Moment hierarchy for the transverse-field Ising ferromagnet on the columnar dimer cubic lattice, J = (−0.4, −1, −0.5), h = 1.5

Spins 1/2 with Pauli matrices X, Y, Z sit on the infinite columnar dimer cubic lattice. Its 3D cell has two sites (A1, A2), and A2(−1,0,0) is A2 shifted by (−1,0,0) cells. Each cell's six bonds form three symmetry classes:
class 1, J₁ = −0.4: A1–A2 (making dimers)
class 2, J₂ = −1: A1–A2(−1,0,0) (making dimers)
class 3, J₃ = −0.5: A1–A1(0,1,0), A1–A1(0,0,1), A2–A2(0,1,0), A2–A2(0,0,1) (making sheets)
H = Σ J ZᵢZⱼ − h Σ Xᵢ counts each bond once, with h = 1.5. Bound the ground-state energy per site, e.

Bounds and proved ranges are rounded outwards (lower ends down, upper ends up), and a tiny safety margin can shift even round values. Gaps and percentages come from the printed numbers.

Let z₁, z₂, z₃ be the means of ⟨ZZ⟩ over each class and x that of ⟨X⟩ over the sites. Then e = −0.2 z₁ − 0.5 z₂ − z₃ − 1.5 x. A site's X term anticommutes with its half of its bonds, of norm 1.7. Their squares add, so e ≥ −√(1.5² + 1.7²) ≥ −2.2672.

Any state bounds e from above. These repeat a unit along the given cell vectors, perhaps with commuting or disjoint gates on top, so that interval arithmetic can evaluate them on the infinite lattice.
optimized unit | repeated by | e ≤
two unentangled spins | (1,0,0) (0,1,0) (0,0,1) | −2.0308
two spins with 6 commuting gates exp(−iθSᶻSᶻ), one a bond, in local axes | (1,0,0) (0,1,0) (0,0,1) | −2.0347
one 16-site cluster | (1,0,2) (1,0,−2) (0,2,0) | −2.0338
one 16-site cluster joined by four 4-site gates | (1,0,0) (0,2,2) (0,2,−2) | −2.0345

The matrix ⟨P†Q⟩ over any list of operators is positive semidefinite in every state. A ground state averaged over symmetries keeps its energy, so entries can be equated under translations and 16 point operations, and many vanish or coincide by spin symmetries and time reversal. Optimizing over the remaining entries, or moments, is a semidefinite program, whose dual certificate is verified in interval arithmetic. The list is centred on A1, with 1 included, and reach is the sum of an operator's sites' distances from the centre, in bonds. For example, with A1, A2, A2(−1,0,0), A1(0,1,0) as sites 0 to 3, the matrix's real part includes
P \ Q | Z₀ | Z₁ | Z₂ | Z₃ | iY₀
Z₀ | 1 | z₁ | z₂ | z₃ | x
Z₁ | z₁ | 1 | ⟨Z₁Z₂⟩ | ⟨Z₁Z₃⟩ | 0
Z₂ | z₂ | ⟨Z₁Z₂⟩ | 1 | ⟨Z₂Z₃⟩ | 0
Z₃ | z₃ | ⟨Z₁Z₃⟩ | ⟨Z₂Z₃⟩ | 1 | 0
iY₀ | x | 0 | 0 | 0 | 1

rung | operators added (how many) | moments | e ≥ | relative gap to −2.0347 | uncertified z₁, z₂, z₃, x | seconds
1 | X, Y, Z to reach 1 (21); H's own bond strings to reach 1 (6) | 33 | −2.0859 | 2.5% | 0.77, 0.79, 0.77, 0.51 | <0.1
2 | other Pauli strings on bonds to reach 1 (48) | 56 | −2.0604 | 1.3% | 0.77, 0.78, 0.77, 0.50 | <0.1
3 | products of spins two steps apart to reach 2 (297) | 1360 | −2.0378 | 0.15% | 0.79, 0.80, 0.79, 0.46 | 2
4 | X, Y, Z to reach 2 (75); H's own bond strings to reach 3 (36); three-spin products to reach 2 (405) | 2387 | −2.0360 | 0.064% | 0.79, 0.80, 0.79, 0.46 | 22
Three-spin products live on connected triples.

Starting from rung 3's −2.0378, each group of operators is either dropped or extended by one shell, and the extensions' gains were used to choose rung 4:
operators | e ≥ if dropped | next reach (how many) | moments | e ≥ if extended
X, Y, Z | −2.0383 | 2 (75) | 1519 | −2.0376
H's own bond strings | −2.0378 | 3 (36) | 1694 | −2.0375
other Pauli strings on bonds | −2.0392 | not run | – | –
products of spins two steps apart | −2.0604 | not run | – | –
three-spin products | absent | 2 (405) | 1700 | −2.0363
Dropping products of spins two steps apart costs most, 0.0226 or 729% of that rung's gap. Of the extensions that were run, that of three-spin products gains most, 0.0015 or 48% of that rung's gap. Adding other Pauli strings on bonds gained 0.0255 at first, but only 0.0014 of that is lost by dropping them now.

Rung 4 raises the −2.2672 found by hand to −2.0360, with a separate certificate that isn't printed. So −2.0360 ≤ e ≤ −2.0347. Quantum Monte Carlo on 1200 sites at temperature 1/10 gives an uncertified −2.0346 ± 0.0004, which is 0.0001 above the upper bound, but within its error of it. Minimizing and maximizing a mean under rung 3 and e ≤ −2.0347 bounds it too.
symmetry-averaged mean | rung 4, uncertified | best trial state | proved range
z₁ | 0.792 | 0.796 | 0.745 to 0.830
z₂ | 0.800 | 0.803 | 0.757 to 0.836
z₃ | 0.794 | 0.797 | not run
x | 0.456 | 0.451 | 0.414 to 0.505
ZZ on A1–A2(0,1,0) (2 steps) | 0.790 | not run | 0.742 to 0.828
ZZ on A1–A1(0,1,1) (2 steps) | 0.790 | not run | 0.742 to 0.828
ZZ on A1–A2(0,1,1) (3 steps) | 0.790 | not run | 0.739 to 0.830
ZZ on A1–A2(−1,1,1) (3 steps) | 0.790 | not run | not run
ZZ on A1–A1(1,1,1) (4 steps) | 0.791 | not run | not run

At other values of h, rung 3 and a state with commuting gates, its repeating unit and angles chosen afresh for each row, give these bounds, beside the rung's uncertified means:
h | e ≥ | e ≤ | relative gap | z₁ | z₂ | z₃ | x | ZZ on A1–A2(0,1,0)
0 | −1.7001 | −1.6999 | 0.012% | 1.00 | 1.00 | 1.00 | 0.00 | 1.00
0.5 | −1.7369 | −1.7368 | 0.0058% | 0.98 | 0.98 | 0.98 | 0.15 | 0.98
1 | −1.8485 | −1.8478 | 0.038% | 0.91 | 0.91 | 0.91 | 0.30 | 0.91
2 | −2.3097 | −2.3003 | 0.41% | 0.61 | 0.63 | 0.61 | 0.63 | 0.60
2.5 | −2.6694 | −2.6489 | 0.77% | 0.36 | 0.42 | 0.37 | 0.81 | 0.34
3.5 | −3.5858 | −3.5751 | 0.30% | 0.09 | 0.17 | 0.10 | 0.97 | 0.05